SU(4) fermions at fillings 1/3, 2/3 and 3/2 of the n = 1 Landau level, with dipolar repulsion

Fermions with four degenerate flavours on the infinite plane are confined to the n = 1 Landau level, with ν particles per flux quantum. Lengths are in magnetic lengths. Parallel dipoles stand side by side in a frozen Gaussian transverse state with oscillator length 0.3. The net contact term is tuned to zero, and the rest falls as 1/r³. The pair potential is v(r) = (4/√π) ∫₀^∞ s² exp(−s²r²) ds/(1 + 0.18s²)^(3/2). The level's form factor is F = 1 − (1/2)x, with x = k². We bound ε, the least interaction energy per particle less the uniform mean field, over all flavour states, in this projected model.

Bounds are rounded outwards: lower ones and their terms down, and upper ones (the trial states' energies) up. Gaps and percentages come from the printed numbers.

The guiding centres Rⱼ have a structure factor s = ⟨|Σⱼ exp(ik·Rⱼ)|²⟩/N ≥ 0, averaged over angles and without the mean density's peak. Write x = k² and [f] = ∫s f exp(−x/2) dx. A particle has on average aₘ = 2ν − 2(−1)ᵐ + [Lₘ] ≥ 0 partners of relative angular momentum m, with Laguerre's Lₘ(x). Swapping a pair's flavours gives −(−1)ᵐ, so the SU(4) generators' structure factor, also nonnegative, has moments [Lₘ]′ = 15/2 − (5/4)aₘ for even m and −15/2 + (3/4)aₘ for odd m. With U = (1 − (1/2)x)² v̂/(4π), ε = ε₀ + [U]/2, where ε₀ = −½∫U exp(−x/2) dx = −0.6861, rounded down. Since s ≥ 0, any W ≤ U has [W] ≤ [U], and any Y ≥ 0 has [Y] ≥ 0. A certificate is a W whose moment the constraints bound from below. Interval arithmetic proves each inequality for all x > 0.

ν = 1/3.
W = 0.287575L₀ + 0.2836L₂ + 0.031L₃ = 0.602175 − 0.6602x + 0.3766x²/2 − 0.031x³/6 ≤ U
Y = 0.0001L₀ ≥ 0

x | 0.5 | 1 | 2.5 | 4 | 9.2 | 15
U | 0.5788 | 0.2325 | 0.0480 | 0.6731 | 6.445 | 16.77
W | 0.3185 | 0.1251 | 0.0478 | 0.6435 | 6.443 | 15.63
Y | 0.0001 | 0.0001 | 0.0001 | 0.0001 | 0.0001 | 0.0001

So [W] − [Y]′ = 1.0796 − 1.20435ν + 0.2877a₀ + 0.2836a₂ + 0.031a₃, and ε ≥ −0.6861 + 0.3390 = −0.3471.

ν = 2/3.
W = 0.274L₀ + 0.269L₂ + 0.023L₃ = 0.566 − 0.607x + 0.338x²/2 − 0.023x³/6 ≤ U

x | 0.5 | 1 | 2.2 | 4 | 7 | 13
U | 0.5788 | 0.2325 | 0.0079 | 0.6731 | 3.470 | 12.88
W | 0.3043 | 0.1242 | 0.0077 | 0.5967 | 3.283 | 12.81

So [W] = 1.04 − 1.132ν + 0.274a₀ + 0.269a₂ + 0.023a₃, and ε ≥ −0.6861 + 0.1426 = −0.5435.

ν = 3/2. No short certificate was found that gains much.

Upper bounds come from Hartree–Fock states with full flavours and one partly filled. Uniform occupation f of a flavour gives its particles fε₀.

State | ν = 1/3 | ν = 2/3 | ν = 3/2
uniform occupation | −0.228 | −0.457 | −0.571
stripes | −0.291 (period 4.9) | −0.488 (period 4.9) | −0.588 (period 5)
triangular Wigner crystal | −0.294 | −0.490 (of holes) | −0.583
triangular crystal of 2-particle bubbles | −0.293 | −0.489 (of holes) | −0.588
triangular crystal of 3-particle bubbles | −0.260 | −0.473 (of holes) | −0.586

Optimized lower bounds follow, first from the pair constraints up to a given m, and last with one group of them left out.

Constraints | ν = 1/3 | ν = 2/3 | ν = 3/2 | Time
s ≥ 0 alone | −0.687 | −0.687 | −0.687 | –
m ≤ 1 | −0.687 | −0.687 | −0.687 | 0.04 s
m ≤ 3 | −0.347 | −0.543 | −0.687 | 0.06 s
m ≤ 5 | −0.347 | −0.543 | −0.687 | 0.09 s
m ≤ 7 | −0.347 | −0.543 | −0.687 | 0.09 s
m ≤ 11 | −0.346 | −0.543 | −0.687 | 0.2 s
m ≤ 15 | −0.346 | −0.543 | −0.687 | 0.2 s
m ≤ 19 | −0.346 | −0.543 | −0.687 | 0.2 s
m ≤ 18 without aₘ ≥ 0 | −0.687 | −0.687 | −0.687 | –
m ≤ 19 without the flavour channel | −0.346 | −0.543 | −0.687 | –

With gaps relative to the best trial energy:
At ν = 1/3, −0.346 ≤ ε ≤ −0.294 (18%); at maximal polarization, the pair constraints of the one partly filled flavour give ε ≥ −0.344.
At ν = 2/3, −0.543 ≤ ε ≤ −0.490 (11%); at maximal polarization, the pair constraints of the one partly filled flavour give ε ≥ −0.516.
At ν = 3/2, −0.687 ≤ ε ≤ −0.588 (17%); at maximal polarization, the pair constraints of the one partly filled flavour give ε ≥ −0.605.

The first amplitudes at the relaxations' optima are uncertified, and 0 means under 0.0005. They're left out for ν = 3/2.

m | 0 | 1 | 2 | 3 | 4 | 5 | 6 | 7
pseudopotential Vₘ | 0.516 | 0.145 | 0.383 | 0.0943 | 0.0399 | 0.0225 | 0.0148 | 0.0106
ν = 1/3: aₘ with pair constraints | 0 | 0.08 | 0 | 0 | 0 | 5.32 | 0.76 | 0
in the best trial state | 0 | 0.28 | 0 | 1.40 | 0 | 2.08 | 0 | 1.51
ν = 2/3: aₘ with pair constraints | 0 | 2.28 | 0 | 0 | 3.94 | 2.00 | 0 | 0
in the best trial state | 0 | 2.14 | 0 | 2.70 | 0 | 3.04 | 0 | 2.76